Certified correlations of a spin-½ Heisenberg strip with three sites, two triangles and two pentagons per cell

Each cell n ∈ ℤ has spins aₙ, bₙ and cₙ of length ½ (ħ = 1), and

H = Σₙ [aₙ·bₙ + aₙ·aₙ₊₁ + aₙ·bₙ₊₁ + bₙ·aₙ₊₁ + bₙ·cₙ + cₙ·cₙ₊₁].

Bound the mean of O = cₙ·cₙ₊₁, averaged over n, in every ground state, and then other correlations.

Bounds are rounded outwards (lower ones down, upper ones up). Widths come from the printed bounds.

The spectrum of O runs from −0.75 to 0.25. A matrix-product state of bond dimension χ = 48 has energy at most U = −1.5859 per cell. A ground state of H is a trial state for H + tΣₙO, so if that operator's energy is at least L(t), then t⟨O⟩ ≥ L(t) − U.

For t = 2, that operator is the sum of the translates of

K = −0.3 a₂·b₂ + 1.3 a₃·b₃ + 0.55 a₂·a₃ + 0.45 a₃·a₄ + a₂·b₃ + 0.2 b₂·a₃ + 0.8 b₃·a₄ + 0.55 b₂·c₂ + 0.45 b₃·c₃ + 1.45 c₁·c₂ + 1.55 c₂·c₃.

The lowest sectors of K begin at −2.648 for total spin 0, −2.783 for 1 and −2.758 for 2. So ⟨O⟩ ≥ (−2.783 + 1.5859)/2 ≥ −0.599.

For t = −1, take

K = 0.1 a₂·b₂ + 0.9 a₃·b₃ + 0.6 a₂·a₃ + 0.4 a₃·a₄ + a₂·b₃ + 0.2 b₂·a₃ + 0.8 b₃·a₄ + b₃·c₃.

The cluster also holds c₁ and c₂, which this operator leaves free but the sectors count. The lowest sectors of K begin at −1.477 for total spin 0, −1.477 for 1 and −1.477 for 2. So ⟨O⟩ ≤ (−1.477 + 1.5859)/(−1) ≤ −0.108.

Averaged over translations, any state's density matrix on the consecutive sites a₁, b₁, c₁, a₂, b₂, c₂, a₃, b₃, c₃, a₄, b₄ (written a₁…b₄) has equal marginals on its first and last eight spins. Minimizing the energy over all such matrices, at round values of t picked with hindsight from the optimization below, gives:

t | L(t) | ⟨O⟩
−2 | −1.529 | ≤ −0.028
−1 | −1.387 | ≤ −0.198
−0.5 | −1.502 | ≤ −0.167
1 | −2.099 | ≥ −0.514
2 | −2.572 | ≥ −0.494
5 | −4.047 | ≥ −0.493

With t optimized for each side, and shown rounded, the interval closes as follows. Each row rests on separate certificates, which are not printed. At infinite t, H drops out, which leaves a bound on O alone, such as an end of its spectrum. Widths are fractions of the operator's spectral range.

best cluster tried of each length, by L(0) | L(0) | best t (lower, upper) | ⟨O⟩ | width | time
a₁…c₂ | −2.314 | ∞, −1.18 | −0.75 to 0.057 | 81% | 0.05 s
b₁…b₃ | −1.917 | ∞, −1.055 | −0.75 to 0.054 | 80% | 0.06 s
c₁…a₄ | −1.790 | ∞, −0.91 | −0.501 to −0.159 | 34% | 0.1 s
c₁…b₄ | −1.697 | 9.0, −0.87 | −0.499 to −0.195 | 30% | 0.2 s
c₁…c₄ | −1.679 | 4.0, −0.84 | −0.497 to −0.199 | 30% | 0.5 s
a₁…b₄ | −1.672 | 3.08, −0.84 | −0.491 to −0.203 | 29% | 2 s

Without any U, a₁…b₄ allows −0.501 to 0.25; with U = −0.99999 (χ = 1), −0.501 to 0.248; with U = −1.303 (χ = 2), −0.501 to 0.063; with U = −1.471 (χ = 4), −0.501 to −0.088; with U = −1.557 (χ = 8), −0.498 to −0.171.

The same method bounds other means. The last two columns, from the density matrix that gives L(0) and from the trial state, are uncertified.

operator | spectral range | proved on a₁…b₄ | width | at L(0) | trial state
aₙ·bₙ | 1 | −0.277 to 0.246 | 52% | 0.148 | 0.148
aₙ·aₙ₊₁ | 1 | −0.441 to 0.123 | 56% | −0.256 | −0.270
aₙ·bₙ₊₁ | 1 | −0.624 to −0.176 | 45% | −0.407 | −0.366
bₙ·cₙ | 1 | −0.598 to −0.082 | 52% | −0.369 | −0.387
cₙ·cₙ₊₁ | 1 | −0.491 to −0.203 | 29% | −0.380 | −0.345
cₙ·aₙ₊₁ | 1 | 0.011 to 0.249 | 24% | 0.194 | 0.183
aₙ·cₙ | 1 | −0.325 to 0.022 | 35% | −0.173 | −0.159
cₙ·bₙ₊₁ | 1 | 0.011 to 0.236 | 23% | 0.165 | 0.154
bₙ·bₙ₊₁ | 1 | −0.333 to 0.150 | 48% | −0.115 | −0.093

The signs of ⟨aₙ·bₙ⟩, ⟨aₙ·aₙ₊₁⟩, ⟨aₙ·cₙ⟩ and ⟨bₙ·bₙ₊₁⟩ stay open.